Two-sided bounds on the two lowest ¹G levels of Fe²⁴⁺

Two electrons move in continuous space around a fixed nucleus of charge 26. In atomic units,
H = p₁²/2 + p₂²/2 − 26/r₁ − 26/r₂ + 1/r₁₂.
The ¹G sector has L = 4, even parity and symmetry in the positions of 1 and 2. Its continuum starts at E∞ = −338, the 1s energy of Fe²⁵⁺. Enclose its lowest levels E₁ ≤ E₂, relative to the binding energies Bₖ = E∞ − Eₖ.

Bounds and the final ranges are rounded outwards (lower ends down, upper ends up). Gaps, shortfalls and percentages in the text come from the printed numbers, unless stated otherwise.

Dropping the repulsion. Removing the positive term 1/r₁₂ lowers every level and leaves the hydrogenic energies −338/n₁² − 338/n₂², of which those with both particles above 1s lie in the continuum. So E₁ ≥ −351.520 (1s5g), E₂ ≥ −347.389 (1s6g), E₃ ≥ −344.898 (1s7g) and E₄ ≥ −343.282 (1s8g). These products are symmetrized. The radial functions begin 1s ∝ exp(−26r), 5g ∝ r⁴ exp(−5.2r), 6g ∝ r⁴(1 − 0.867r) exp(−(13/3)r), 7g ∝ r⁴(1 − 1.49r + 0.502r²) exp(−(26/7)r) and 8g ∝ r⁴(1 − 1.95r + 1.15r² − 0.208r³) exp(−3.25r).

Bazley's projection. Part of the repulsion can be put back: summed over the lowest j of these states, Cauchy–Schwarz gives 1/r₁₂ ≥ Σ |m⟩(D⁻¹)ₘₙ⟨n| with Dₘₙ = ⟨m|r₁₂|n⟩. For 1s5g, 1s6g, 1s7g and 1s8g,
D ≈ [1.06, −0.289, −0.100, −0.0546; −0.289, 1.69, −0.470, −0.170; −0.100, −0.470, 2.44, −0.660; −0.0546, −0.170, −0.660, 3.31],
D⁻¹ ≈ [1.01, 0.203, 0.0928, 0.0456; 0.203, 0.677, 0.158, 0.0696; 0.0928, 0.158, 0.472, 0.104; 0.0456, 0.0696, 0.104, 0.327],
whose diagonal keeps 97%, 94%, 89% and 81% of their mean repulsions 1.04, 0.722, 0.531 and 0.406. Adding such a matrix, unrounded, to the j energies and diagonalizing gives the bounds below, for some of the j tried. States left out keep their energies, and are named in brackets where they set a bound.
j | up to | E₁ ≥ | E₂ ≥ | E₃ ≥
1 | 1s5g | −350.576 | −347.389 (1s6g) | −344.898 (1s7g)
2 | 1s6g | −350.538 | −346.762 | −344.898 (1s7g)
3 | 1s7g | −350.527 | −346.727 | −344.451
4 | 1s8g | −350.522 | −346.715 | −344.423
14 | 1s18g | −350.514 | −346.699 | −344.397

Temple and Lehmann. Take the bound on E₃, rounded down, as ρ = −344.4. No level lies between E₂ and ρ, so (H − E₂)(H + 344.4) ≥ 0. Any ψ with ⟨H⟩ < −344.4 and variance σ² then gives E₂ ≥ ⟨H⟩ − σ²/(−344.4 − ⟨H⟩). Temple's bound uses the second Rayleigh–Ritz function, and Lehmann's the function that maximizes the right-hand side, among
ψ = [w₂⁴P(Ω) + w₁w₂³P(Ω − 2) + w₁²w₂²P(Ω − 4) + w₁³w₂P(Ω − 6) + w₁⁴P(Ω − 8)] exp(−26r₁ − 4.2r₂) + [w₂⁴P(Ω − 2) + w₁w₂³P(Ω − 3)] exp(−20r₁ − 20r₂) + (1 ↔ 2),
where wⱼ = xⱼ + iyⱼ, and each P(n) is any polynomial of degree n in r₁, r₂, r₁₂ (absent for n < 0). For φ = w₂⁴ exp(−26r₁ − 4.2r₂), with θᵢ the angle at particle i,
Hφ/φ ≈ −346.82 − 5/r₂ + 1/r₁₂,
[H, r₁₂]φ/φ ≈ −6/r₁₂ + 26 cos θ₁ + 4.2 cos θ₂ + 4w₁/(w₂r₁₂),
so a factor 1 + 0.5r₁₂ cancels φ's pole at r₁₂ = 0. The table gives the Ritz upper bound, that function's variance, the two lower bounds, and the gap from Lehmann to Ritz.
Ω | terms | Ritz | σ² | Temple | Lehmann | gap/B₂ | seconds
1 | 4 | −346.6795 | 0.00606 | −346.6822 | −346.6822 | 3.1e-4 | 0.05
2 | 12 | −346.680557 | 0.00131 | −346.68114 | −346.68111 | 6.4e-5 | 0.07
3 | 29 | −346.680560 | 4.88e-4 | −346.68078 | −346.68076 | 2.3e-5 | 0.1
4 | 60 | −346.6805614 | 1.09e-4 | −346.680610 | −346.680602 | 4.7e-6 | 0.3
5 | 110 | −346.6805616 | 1.72e-5 | −346.6805692 | −346.6805677 | 7.0e-7 | 0.9
6 | 185 | −346.68056162 | 2.35e-6 | −346.6805627 | −346.68056235 | 8.4e-8 | 2
Interval arithmetic certifies −346.68056235 ≤ E₂ ≤ −346.68056162, and the upper bound gives the scale B₂ ≈ 8.681.

A certificate of 9 terms:
ψ = (1 − 0.803r₂ + 0.00577r₁₂ − 0.0271r₂² − 0.00164r₁r₂ + 0.00167r₁r₁₂ − 0.00356r₁₂² − 0.000019r₁r₂r₁₂ + 0.000655r₁₂³) w₂⁴ exp(−26r₁ − 4.2r₂) + (1 ↔ 2)
has ⟨H⟩ ≈ −346.680560 and σ² ≈ 9.15e-4. Subtracting 9.15e-4/2.28056 gives E₂ ≥ −346.68097, which is 4.7e-5 B₂ short of the upper bound. Refitting without each term in turn, with unrounded coefficients, multiplies the shortfall by 690, 190, 1.9, 2.7, 1.0, 1.0, 1.6, 1.0, 1.4.

Uncertified moments of three trial functions for E₂, where a cusp is the mean logarithmic slope of ψ at contact:
function | Ritz, Ω = 2 | Lehmann, Ω = 2 | Ritz, Ω = 6
⟨r₁⟩ = ⟨r₂⟩ | 0.9088 | 0.9088 | 0.9089
⟨r₁₂⟩ | 1.761 | 1.761 | 1.761
⟨1/r₁₂⟩ | 0.6944 | 0.6945 | 0.6944
cusp in r₁ (Kato's value: −26) | −26.00 | −26.00 | −26.00

Level 1. The lower bound on E₂, rounded down, now serves as ρ = −346.69, with
ψ = [w₂⁴P(Ω) + w₁w₂³P(Ω − 2) + w₁²w₂²P(Ω − 4) + w₁³w₂P(Ω − 6) + w₁⁴P(Ω − 8)] exp(−26r₁ − 6.5r₂) + [w₂⁴P(Ω − 2) + w₁w₂³P(Ω − 3)] exp(−20r₁ − 20r₂) + (1 ↔ 2). Its first term has Hφ/φ ≈ −359.125 + 6.5/r₂ + 1/r₁₂.
Ω | terms | Ritz | σ² | Temple | Lehmann | gap/B₁ | seconds
0 | 1 | −349.3 | 10.6 | −353.4 | −353.4 | 0.33 | 0.01
1 | 4 | −350.37 | 1.75 | −350.85 | −350.60 | 0.018 | 0.02
2 | 12 | −350.488 | 0.465 | −350.62 | −350.505 | 0.0014 | 0.1
3 | 29 | −350.49936 | 0.0657 | −350.517 | −350.50024 | 7.0e-5 | 0.3
4 | 60 | −350.499984 | 0.00443 | −350.5012 | −350.500021 | 3.0e-6 | 0.6
5 | 110 | −350.5000088 | 1.79e-4 | −350.500056 | −350.5000105 | 1.4e-7 | 1
At Ω = 2, by the unrounded values, Lehmann gives up about 0.026 in ⟨H⟩ to cut σ² from 0.465 to 0.157. So −350.5000105 ≤ E₁ ≤ −350.5000088, and the upper bound gives the scale B₁ ≈ 12.50.

A certificate of 8 terms:
ψ = (1 + 2.3r₂ + 0.0086r₁₂ − 0.11r₁r₂ + 0.11r₁r₁₂ + 1.6r₂³) w₂⁴ exp(−26r₁ − 6.5r₂) + (−1.2r₁ + 1.1r₁₂) w₂⁴ exp(−20r₁ − 20r₂) + (1 ↔ 2)
has ⟨H⟩ ≈ −350.494543 and σ² ≈ 0.0223. Subtracting 0.0223/3.804543 gives E₁ ≥ −350.50041, which is 3.2e-5 B₁ short of the upper bound. Refitted without each term in turn, the shortfall grows by factors of 350, 260, 1.5, 1.5, 1.5, 260, 1.2, 1.3.

Where the slack in E₁ is. By quadrature, each range of the larger distance holds these shares of the Ritz function's probability and variance:
max(r₁, r₂) | probability at Ω = 4 | σ² at Ω = 2 | σ² at Ω = 4
below 0.02 | < 0.1% | < 0.1% | < 0.1%
0.02 to 0.1 | < 0.1% | 1.9% | 2.4%
0.1 to 1 | 41.7% | 83.1% | 77.5%
1 to 3 | 58.3% | 15.0% | 19.8%
above 3 | < 0.1% | < 0.1% | 0.3%

Lehmann's bound on E₁ at Ω = 4, with other proved values of ρ, each rounded down, and its shortfall from the upper bound −350.5000088:
level that ρ bounds, and how | ρ | E₁ ≥ | shortfall/B₁
E₂, no repulsion | −347.39 | −350.500105 | 7.7e-6
E₂, Bazley, j = 14 | −346.7 | −350.500024 | 1.2e-6
E₂, as above | −346.69 | −350.500021 | 9.8e-7

Bazley's slack. At j = 14, with an eigenvector of about 0.998 1s5g − 0.056 1s6g − 0.016 1s7g − 0.0079 1s8g + …, the bound E₁ ≥ −350.514 falls short of the best upper bound by 0.0011 B₁. By the unrounded bounds, adding the single state 2p4f recovers 3.0% of the shortfall, 2s5g 0.018%, 2p5f 0.45% and 3p4f 0.43%. Adding 3d² or 3d4d recovers under 0.001%. These gains needn't add, and these states together recover 3.6%.

What follows. Far out, the outer electron feels −25/r, so B = 312.5/ν² defines an effective quantum number ν. One unit of energy is about 27.211 eV, and the approximate values come from the lower ends. The last 3 columns show how far each lower bound falls short of the best upper one, divided by that level's scale.
k | Bₖ | ≈ Bₖ in eV | ν | no repulsion | Bazley | Lehmann
1 | 12.5000088 to 12.5000105 | 340 | 4.999997 to 4.999999 | 0.082 | 0.0011 | 1.4e-7
2 | 8.68056162 to 8.68056235 | 236 | 5.999997 to 5.999998 | 0.082 | 0.0021 | 8.4e-8
A separate calculation by the same method puts the ¹S ground state between −659.9073333 and −659.9073332, so in this nonrelativistic model E₁ lies 309.4073227 to 309.4073245 above it, or about 8419 eV.